Moment bounds for a tetrahedron of two-orbital ions with 10 electrons

The cluster has eight orbitals and 10 electrons, with model parameters in eV:
- ions A, B, C and D: orbitals a and b at ε = 0, with a raised by 1; U = 5, J = 0.8
Each atom has Σ εᵢnᵢ + U Σ nᵢ↑nᵢ↓, plus Kanamori's (U − 5J/2)nᵢnⱼ − 2J Sᵢ·Sⱼ + J(c†ᵢ↑c†ᵢ↓cⱼ↓cⱼ↑ + h.c.) for each pair of its orbitals. The hopping −t Σσ (c†ᵢσ cⱼσ + h.c.) has t = 0.8 for A(a)–B(a), B(a)–C(a), C(a)–D(a), A(a)–D(a), A(a)–C(a) and B(a)–D(a); t = 0.2 for A(b)–B(b), B(b)–C(b), C(b)–D(b), A(b)–D(b), A(b)–C(b) and B(b)–D(b).

E(S) is this finite model's lowest energy with total spin S, measured from 31.2 eV, the rounded minimum without hopping. Do high-degree operators on single atoms or bilinears between atoms give the better lower bound?

Bounds are rounded outwards (lower ones down, upper ones up, after a tiny safety margin that can shift even round values). Gaps and percentages come from the printed numbers.

Writing n(s) for n electrons with spin s, the interacting atoms have these lowest energies at and near their fillings:
- A, B, C and D: 1(1/2) at 0; 2(0) at 4.719; 2(1) at 3.6; 3(1/2) at 12; 4(0) at 24

Without hopping, a lowest state has 2(1) on A, 2(1) on B, 3(1/2) on C and 3(1/2) on D, at 3.6 + 3.6 + 12 + 12. With it, numerical eigenvectors give E(0) ≤ −1.7972, E(1) ≤ −1.7961, E(2) ≤ −1.8743 and E(3) ≤ −1.5792. For certified lower bounds we minimize ⟨H⟩ over symmetric moments that make ⟨X†Y⟩ positive semidefinite for X and Y in one list for the whole cluster, in a state annihilated by Σnᵢ − 10, by the total Sᶻ − S and S⁺, and by operators that lead to an impossible sector. The list always has 1, c, c† and the bilinears within each atom.

One route adds the bilinears between atoms, which gives the D, Q and G conditions. The other makes each interacting atom's density matrix positive, and adds the spin-½ parts of its cubic operators c†cc and quintic ones c†c†ccc, with adjoints, in which just one orbital, a hopping one, appears an odd number of times. For example, with A's orbitals numbered in order, the commutator of c₁↑ with that atom's energy is c₁↑ + 5n₁↓c₁↑ + 2.6n₂↑c₁↑ + 3.4n₂↓c₁↑ − 0.8S⁻₂c₁↓ + 0.8c†₁↓c₂↓c₂↑. Spin dressing adds Sᶻc↑ + S⁻c↓, with an ion's spin and another atom's hopping electron.

constraints | moments for each S | seconds | E(0) ≥ | E(1) ≥ | E(2) ≥ | gap/|E(2)|
atomic density matrices | 27, 51, 51 | 0.3 | −3.601 | −3.601 | −3.601 | 92%
those + cubic | 55, 107, 107 | 0.7 | −2.786 | −2.761 | −2.467 | 32%
those + cubic + quintic | 115, 227, 227 | 1.1 | −2.524 | −2.504 | −2.331 | 24%
DQG | 55, 116, 116 | 0.8 | −2.577 | −2.499 | −2.256 | 20%
DQG + atomic density matrices | 58, 121, 121 | 1.3 | −2.440 | −2.368 | −2.141 | 14%
both routes | 138, 281, 281 | 2.1 | −2.258 | −2.228 | −2.006 | 7.0%
both + spin dressing | 172, 355, 355 | 3.6 | −1.915 | −1.988 | −1.9218 | 2.5%

For the quintet, which hopping takes down to −1.87 eV, the two routes do about equally well. The trial states put the singlet 77.1 meV above the quintet, but the best bracket on E(0) is 117.8 meV wide, so the table doesn't prove that order. These are some uncertified optimal moments for S = 2, each rounded on its own, where a hop is Σσ (c†c + h.c.).

mean of | first row | with cubic | DQG | last row | trial state, symmetrized
electrons in A(a) | 1.000 | 1.114 | 1.041 | 1.021 | 1.006
electrons in A(b) | 1.500 | 1.386 | 1.459 | 1.479 | 1.494
spin squared on A | 1.375 | 1.329 | 1.195 | 1.197 | 1.185
hop A(a)–B(a) | 0.667 | 0.551 | 0.497 | 0.542 | 0.541
hop A(b)–B(b) | 0.333 | 0.409 | 0.293 | 0.342 | 0.331
spin product of A and B | 0.042 | 0.057 | 0.102 | 0.101 | 0.105

Scaling every hopping changes the comparison as follows.

S | factor | E(S) ≤ | with cubic | gap | DQG | gap
0 | 0.25 | −0.1995 | −0.394 | 97% | −0.896 | 349%
0 | 0.5 | −0.5906 | −1.117 | 89% | −1.316 | 123%
0 | 2 | −6.1083 | −6.387 | 4.6% | −6.339 | 3.8%
0 | 4 | −15.4843 | −15.5686 | 0.54% | −15.5450 | 0.39%
1 | 0.25 | −0.1924 | −0.389 | 102% | −0.872 | 353%
1 | 0.5 | −0.5595 | −1.105 | 97% | −1.262 | 126%
1 | 2 | −5.6725 | −6.261 | 10% | −6.010 | 5.9%
1 | 4 | −13.8522 | −14.182 | 2.4% | −14.011 | 1.1%
2 | 0.25 | −0.1880 | −0.329 | 75% | −0.815 | 334%
2 | 0.5 | −0.5818 | −0.958 | 65% | −1.110 | 91%
2 | 2 | −5.1518 | −5.700 | 11% | −5.349 | 3.8%
2 | 4 | −12.1703 | −12.406 | 1.9% | −12.2508 | 0.66%